Replacing the long-range repulsion in a C₁₂H₈ hydrocarbon with two squares and one hexagon by a short-range lower bound

The molecule is C₁₂H₈, with the SMILES C=CC1=C2C=CC2=C2C=CC2=C1. Its 12 carbons, numbered in that order, have one π orbital each, and the 14 bonds are 1–2–…–12, 3–12, 4–7 and 8–11. The Hamiltonian is H = −t Σ hᵢⱼ + U Σ nᵢ↑nᵢ↓ + Σ Vᵢⱼ(nᵢ − 1)(nⱼ − 1), where hᵢⱼ = Σσ (c†ᵢσ cⱼσ + h.c.) hops along a bond. Here t = 2.4 eV and U = 8 eV. The geometry is idealized as flat, with bonds of 1.4 Å, regular rings, radial bonds from the rings and 120° angles in the chains; 1–2–3–4 is trans. The last sum has each pair of atoms once. At r Å apart, Vᵢⱼ is the screened form U/(2√(1 + 0.6117r²)) rounded to 0.01 eV, which at the shortest distances gives 2.70 eV at 1.40 Å, 2.17 eV at 1.98 Å and 1.87 eV at 2.42 Å.

E₀ is the lowest energy of this finite Pariser–Parr–Pople model with 12 π electrons. How much of the repulsion can a short-range model keep, while staying below it as an operator?

Bounds are rounded outwards (lower ones down, upper ones up), and the uniform repulsion W is rounded down. Errors come from the printed numbers.

Up to one-body terms the repulsion is ½Σᵢⱼ Vᵢⱼnᵢnⱼ, with Vᵢᵢ = U. Some of its rows are:
atom 1: 8.00, 2.70, 1.87, 1.31, 1.04, 0.88, 1.02, 0.98, 0.82, 0.91, 1.16, 1.66
atom 2: 2.70, 8.00, 2.70, 1.87, 1.43, 1.12, 1.31, 1.16, 0.91, 0.98, 1.31, 1.87
atom 3: 1.87, 2.70, 8.00, 2.70, 1.71, 1.43, 1.87, 1.66, 1.20, 1.27, 1.87, 2.70
atom 4: 1.31, 1.87, 2.70, 8.00, 2.70, 2.17, 2.70, 1.87, 1.27, 1.20, 1.66, 1.87
atom 5: 1.04, 1.43, 1.71, 2.70, 8.00, 2.70, 2.17, 1.43, 1.05, 0.95, 1.20, 1.27
atom 6: 0.88, 1.12, 1.43, 2.17, 2.70, 8.00, 2.70, 1.71, 1.27, 1.05, 1.27, 1.20

Put xᵢ = nᵢ − 1, so that Σxᵢ = 0; all eigenvalues below are on such neutral vectors. If V − W is positive semidefinite on them, dropping ½x·(V − W)x can only lower the energy. This is Onsager's argument, and it leaves the repulsion W and a one-body potential. The simpler model's ground state, tried in the full H, also gives an upper bound. A uniform on-site W can be as large as V's least eigenvalue, 4.540 eV, whose charge pattern is (0.06, −0.14, 0.35, −0.40, 0.21, −0.21, 0.42, −0.41, 0.20, −0.17, 0.35, −0.27). With W = 4.54 eV, the dropped term's mean in H's numerical ground state is spread over V's eigenvectors as follows.

eigenvalue v | ⟨x²⟩ along it | ½(v − 4.54)⟨x²⟩
4.540 | 0.5894 | 0.000
4.715 | 0.4785 | 0.042
4.777 | 0.4796 | 0.057
5.163 | 0.4492 | 0.140
5.292 | 0.4296 | 0.162
5.385 | 0.4046 | 0.171
5.960 | 0.2882 | 0.205
6.169 | 0.2401 | 0.196
7.034 | 0.1605 | 0.200
9.673 | 0.1032 | 0.265
10.449 | 0.0918 | 0.271

A small semidefinite program then chooses, for each of three ranges, a W that is positive semidefinite on neutral vectors and makes that mean nearly least, and V − W ⪰ 0 is checked exactly after rounding. The longest-ranged W is not shown. The table has each entry where some W isn't 0.

atom or pair | V | W on-site | W up to one bond
1 | 8.00 | 4.80 | 5.94
2 | 8.00 | 5.20 | 5.52
3 | 8.00 | 3.66 | 5.38
4 | 8.00 | 5.08 | 5.18
5 | 8.00 | 4.15 | 5.82
6 | 8.00 | 5.47 | 5.80
7 | 8.00 | 3.73 | 5.21
8 | 8.00 | 5.05 | 5.46
9 | 8.00 | 4.14 | 5.83
10 | 8.00 | 5.60 | 5.53
11 | 8.00 | 3.56 | 5.30
12 | 8.00 | 5.51 | 5.67
1–2 | 2.70 | 0 | 0.58
2–3 | 2.70 | 0 | 0.40
3–4 | 2.70 | 0 | 0.39
3–12 | 2.70 | 0 | 0.46
4–5 | 2.70 | 0 | 0.40
4–7 | 2.70 | 0 | 0.21
5–6 | 2.70 | 0 | 0.68
6–7 | 2.70 | 0 | 0.33
7–8 | 2.70 | 0 | 0.47
8–9 | 2.70 | 0 | 0.50
8–11 | 2.70 | 0 | 0.28
9–10 | 2.70 | 0 | 0.57
10–11 | 2.70 | 0 | 0.33
11–12 | 2.70 | 0 | 0.54

Each interacting model's energy is certified by Barta's inequality in Lieb's cone of spin-reflection-positive states, in about 5.8 s. The best determinant found, which breaks spin symmetry with |n↑ − n↓| up to 0.64, gives −21.762 eV, which is 2.121 eV above the last row's upper bound. Errors are measured from that bound, as shares of this correlation energy.

W | largest eigenvalue of V − W | dropped term's mean in H's state | Σ⟨nᵢ↑nᵢ↓⟩ in the simpler model | E₀ ≥ | E₀ ≤ | lower bound's error
none (Hartree) | 10.45 | 10.140 | 3.00 | −37.254 | −20.520 | 630%
uniform on-site | 5.91 | 1.709 | 2.07 | −25.753 | −23.692 | 88%
on-site | 5.85 | 1.529 | 2.04 | −25.564 | −23.703 | 79%
up to one bond | 4.04 | 0.626 | 1.94 | −24.546 | −23.841 | 31%
up to two bonds | 2.30 | 0.281 | 1.89 | −24.172 | −23.876 | 14%
all of V | 0.00 | 0.000 | 1.86 | −23.884 | −23.883 | –

Cutting V off in the fluctuations x, while keeping the one-body potential, isn't safe. Taking U alone or U and the bonds' Vᵢⱼ as W leaves least eigenvalues of −3.46 and −3.96 eV in V − W, and gives energies of about −19.740 and −23.716 eV, both above E₀.